Contact wells on a ring

(a) A particle on a ring of length 3 has H = −d²/dx² − Σgᵢδ(x − xᵢ) (ħ²/2m = 1), with g = (1/2, 1) at the points 0, 2. Enclose the lowest energy E₀.
(b) As in (a), with g = (3/2, 1).
(c) As in (a), with g = (3, 1).

Bounds are rounded outwards (lower ones down, upper ones up). Gaps and percentages come from the rounded numbers as printed.

(a) At fixed values v on the wells, the least ∫(ψ′² + κ²ψ²) is κv·Mv. A stretch of length L adds coth κL to M's diagonal at both ends and −1/sinh κL between them. So E₀ ≥ −κ² exactly when κM − diag g ≥ 0, and as no off-diagonal entry is positive it is enough that κ(Mv)ᵢ ≥ gᵢvᵢ for one positive v. Rational e^κ makes M rational.

κ = ln(11/5) gives (coth, 1/sinh) = (73/48, 55/48) for L = 1 and (7633/7008, 3025/7008) for L = 2. With v = (4, 5),
  (5963/2336) ln(11/5) ≥ 2, as (Mv)₁ = 6097/584 − 18425/2336 = 5963/2336
  (15745/2336) ln(11/5) ≥ 5, as (Mv)₂ = −3685/584 + 30485/2336 = 15745/2336
so E₀ ≥ −ln²(11/5) > −0.622.

κ = ln 2 gives (coth, 1/sinh) = (5/3, 4/3) for L = 1 and (17/15, 8/15) for L = 2. Then v = (1, 1) has Mv = (14/15, 14/15), and κv·Mv = (14/15 + 14/15) ln 2 < 1/2 + 1 = Σgv². So E₀ ≤ −ln²2 < −0.480.

So −0.622 ≤ E₀ ≤ −0.480, a gap of 24% of |E₀|. Numerically (uncertified) E₀ ≈ −0.5877. On the same scale the lower bound misses it by 5.8%, and the upper by 18%.

(b) κ = ln(7/2) gives (coth, 1/sinh) = (53/45, 28/45) for L = 1 and (2417/2385, 392/2385) for L = 2. With v = (1, 1),
  (670/477) ln(7/2) ≥ 3/2, as (Mv)₁ = 1742/795 − 1876/2385 = 670/477
  (670/477) ln(7/2) ≥ 1, as (Mv)₂ = −1876/2385 + 1742/795 = 670/477
so E₀ ≥ −ln²(7/2) > −1.570.

κ = ln 3 gives (coth, 1/sinh) = (5/4, 3/4) for L = 1 and (41/40, 9/40) for L = 2. With v = (4, 3),
  (247/40) ln 3 ≥ 6, as (Mv)₁ = 91/10 − 117/40 = 247/40
  (117/40) ln 3 ≥ 3, as (Mv)₂ = −39/10 + 273/40 = 117/40
so E₀ ≥ −ln²3 > −1.207.

κ = ln(11/4) gives (coth, 1/sinh) = (137/105, 88/105) for L = 1 and (14897/14385, 3872/14385) for L = 2. Then v = (1, 1) has Mv = (2534/2055, 2534/2055), and κv·Mv = (2534/2055 + 2534/2055) ln(11/4) < 3/2 + 1 = Σgv². So E₀ ≤ −ln²(11/4) < −1.023.

So −1.207 ≤ E₀ ≤ −1.023, a gap of 17% of |E₀|. Numerically (uncertified) E₀ ≈ −1.0535. On the same scale the lower bounds −1.570 and −1.207 miss it by 49% and 15%, and the upper by 2.9%.

(c) κ = ln 7 gives (coth, 1/sinh) = (25/24, 7/24) for L = 1 and (1201/1200, 49/1200) for L = 2. With v = (1, 1),
  (171/100) ln 7 ≥ 3, as (Mv)₁ = 817/400 − 133/400 = 171/100
  (171/100) ln 7 ≥ 1, as (Mv)₂ = −133/400 + 817/400 = 171/100
so E₀ ≥ −ln²7 > −3.79.

κ = ln 5 gives (coth, 1/sinh) = (13/12, 5/12) for L = 1 and (313/312, 25/312) for L = 2. With v = (5, 2),
  (2945/312) ln 5 ≥ 15, as (Mv)₁ = 1085/104 − 155/156 = 2945/312
  (527/312) ln 5 ≥ 2, as (Mv)₂ = −775/312 + 217/52 = 527/312
so E₀ ≥ −ln²5 > −2.60.

κ = ln(9/2) gives (coth, 1/sinh) = (85/77, 36/77) for L = 1 and (6577/6545, 648/6545) for L = 2. Then v = (2, 1) has Mv = (23896/6545, 6386/6545), and κv·Mv = (47792/6545 + 6386/6545) ln(9/2) < 12 + 1 = Σgv². So E₀ ≤ −ln²(9/2) < −2.26.

So −2.60 ≤ E₀ ≤ −2.26, a gap of 14% of |E₀|. Numerically (uncertified) E₀ ≈ −2.472. On the same scale the lower bounds −3.79 and −2.60 miss it by 53% and 5.2%, and the upper by 8.6%.